An exciton moving across a magnetic field

An electron and a hole with mass ratio m_h/m_e = 4 have pseudomomentum K = 2 across a field B = 1, which puts their guiding centres K/B = 2 apart. In units with reduced mass and Coulomb coupling 1, their relative motion has H = ½(p + A)² + 0.08(x − 2)² + 0.08y² − 1/r, with A = (−0.3y, 0.3x, 0). Enclose E, the lowest level with even parity under z → −z, in the 3D continuum.

Bounds, including intermediate ones, are rounded outwards (lower ones down, upper ones up). Gaps and percentages come from the printed numbers.

Expanded, H = H₀ − 1/r with H₀ = ½p² + 0.125ρ² − 0.32x + 0.3L_z + 0.32, where ρ² = x² + y². Its normal modes have Ω⁴ − 0.68Ω² + 0.0256 = 0, or Ω = 0.2 and 0.8, and motion along z is free. So its spectrum in the sector starts at E₀ = 0.5.

By the diamagnetic inequality, 0.44(p + A)² − 1/r ≥ −0.5/0.88. The rest of H is at least 0.1431, so E ≥ −0.4251. Giving 0.225p² to the attraction puts its level n = 1 at −0.5/0.45. Then H₀ − 0.225p² has Ω⁴ − 0.455Ω² + 0.00225625 = 0, or Ω = 0.070810 and 0.67081; and a classical minimum of −0.27284, so it's at least 0.0979. Together, E ≥ −1.0133. From above, the trial function e^(−λr) with nℓ, m = 1s, 0 has ⟨H⟩ = 0.5λ² − λ + 0.32 + 0.25/λ², and λ = 1.3 gives E ≤ 0.0130.

To prove E ≥ ε, show that H − ε has no negative eigenvalue. For a share t of the kinetic energy, write H − ε = [t(p² + λ²)/2 − 1/r] + W. The bracket is diagonal in the Sturmians, which are Coulomb functions with the common exponent λ and ⟨1/r⟩ = 1. Its entries are tλn − 1, with n = radial nodes + ℓ + 1, so only the first few are negative. If W ≥ 0, then W ≥ WP(PWP)⁻¹PW for any projector P (Aronszajn), and with P on a few Sturmians that leaves a finite matrix. For one function φ, with w = ⟨s, Wφ⟩ on each Sturmian s, the determinant changes sign, so that one negative eigenvalue is lifted, if ⟨φ, Wφ⟩ + Σw²/(tλn − 1) < 0. Sturmians left out of a table have w = 0.

Take t = 0.4, λ = 1.5 and ε = −0.26. Then H₀ − 0.2p² has Ω⁴ − 0.48Ω² + 0.0036 = 0, or Ω = 0.087298 and 0.68730; and a classical minimum of −0.192, so it's at least 0.19529. That is at least ε + tλ²/2 = 0.19, so W ≥ 0. For the single Sturmian φ with nℓ, m = 1s, 0, which L_z annihilates,
  Wφ = [0.9/r − 0.545 + 0.125ρ² − 0.32x]φ.
The table has each operator's element between s and φ at λ = 1. By scaling, w is their sum with the weights −0.545/1.5 ≈ −0.36333, 0.125/1.5³ ≈ 0.037037 and −0.32/1.5² ≈ −0.14222, plus 0.9 for s = φ.
s (nℓ, m) | overlap | ρ² | x | w | tλn − 1 | w²/(tλn − 1)
1s, 0 | 1 | 2 | 0 | 0.6107 | −0.4 | −0.9324
2s, 0 | −√2/2 | −3√2 | 0 | 0.09978 | 0.2 | 0.04978
2p, 1 | 0 | 0 | −1 | 0.1422 | 0.2 | 0.1011
2p, −1 | 0 | 0 | 1 | −0.1422 | 0.2 | 0.1011
3s, 0 | 0 | 2√3 | 0 | 0.1283 | 0.8 | 0.02058
3p, 1 | 0 | 0 | 1/2 | −0.07111 | 0.8 | 0.006321
3p, −1 | 0 | 0 | −1/2 | 0.07111 | 0.8 | 0.006321
3d, 0 | 0 | −√6 | 0 | −0.09072 | 0.8 | 0.01029
4s, 0 | 0 | −1 | 0 | −0.03704 | 1.4 | 9.8e-4
4d, 0 | 0 | 1 | 0 | 0.03704 | 1.4 | 9.8e-4
The last column and ⟨φ, Wφ⟩ = 0.6107 add up to −0.024 < 0. That lifts the bracket's only negative entry, so E ≥ −0.26.

Now P takes all Sturmians with n ≤ N. The upper bound is Rayleigh–Ritz's in the same shells, with its own λ, and both are checked in interval arithmetic.
N | functions | λ | t | lower | upper | gap/binding | seconds, given λ
1 | 1 | 1.5 | 0.4 | −0.26 | 0.02 | 0.47 | 0.03
2 | 4 | 1.7 | 0.31 | −0.143 | −0.063 | 0.14 | 0.02
3 | 10 | 1.7 | 0.29 | −0.105 | −0.0811 | 0.041 | 0.03
5 | 35 | 1.7 | 0.289 | −0.0911 | −0.08890 | 0.0037 | 0.06
7 | 84 | 2 | 0.23 | −0.08990 | −0.089639 | 4.4e-4 | 0.07
10 | 220 | 2 | 0.23 | −0.0897457 | −0.0897340 | 2.0e-5 | 0.3
14 | 560 | 2.5 | 0.16 | −0.08973852 | −0.08973822 | 5.1e-7 | 1
The binding energy obeys 0.58973822 ≤ E₀ − E ≤ 0.58973852, and relative gaps use its lower end. The earlier lower bounds fall short of the best upper one by 57% (diamagnetic inequality), 157% (shared kinetic energy) and 29% (one-function projection).

Perturbation theory from −1/2 adds 0.57 at first order, and −43/192 (ℓ = 0), −0.2304 (ℓ = 1) and −5/96 (ℓ = 2) at second order. Its total, −0.436, is below the best lower bound by 59% of the binding energy.

Keeping only the lowest angular momenta, at N = 10 and the same λ, with t searched afresh:
max ℓ | its weight in ψ at N = 14 (uncertified) | lower | upper
0 | 0.8645 | −0.23 | −0.003
1 | 0.1141 | −0.108 | −0.075
2 | 0.0162 | −0.0943 | −0.0852
3 | 0.0041 | −0.09061 | −0.0885
4 | 8.2e-4 | −0.09003 | −0.08935

The best Ritz function's moments (uncertified), with the first trial's in brackets, are ⟨1/r⟩ ≈ 1.04 (1.30), ⟨x²⟩ ≈ 1.07 (0.592), ⟨y²⟩ ≈ 0.589 (0.592), ⟨z²⟩ ≈ 0.948 (0.592), ⟨x⟩ ≈ 0.569 (0) and ⟨L_z⟩ ≈ −0.109 (0).

Other levels, bounded the same way:
sector | level | lower | upper | level − E ≥ | ≤
odd in z | 1 | 0.3026 | 0.3079 | 0.3923 | 0.3977

The sector's lowest level of H + gx is concave in g, and its slope is the mean ⟨x⟩. So the chords between lower bounds at ±g and E ≤ −0.08973822 enclose that mean.
g | lower at g | lower at −g | mean ≥ | ≤
0.1 | −0.04560823 | −0.16642080 | 0.44 | 0.77
0.01 | −0.08419663 | −0.09558505 | 0.554 | 0.585
0.001 | −0.08917095 | −0.09030914 | 0.5672 | 0.5710
The exciton's velocity is dE/dK = 0.16·(2 − ⟨x⟩), so 0.22864 ≤ dE/dK ≤ 0.22925, against 0.32 without the field.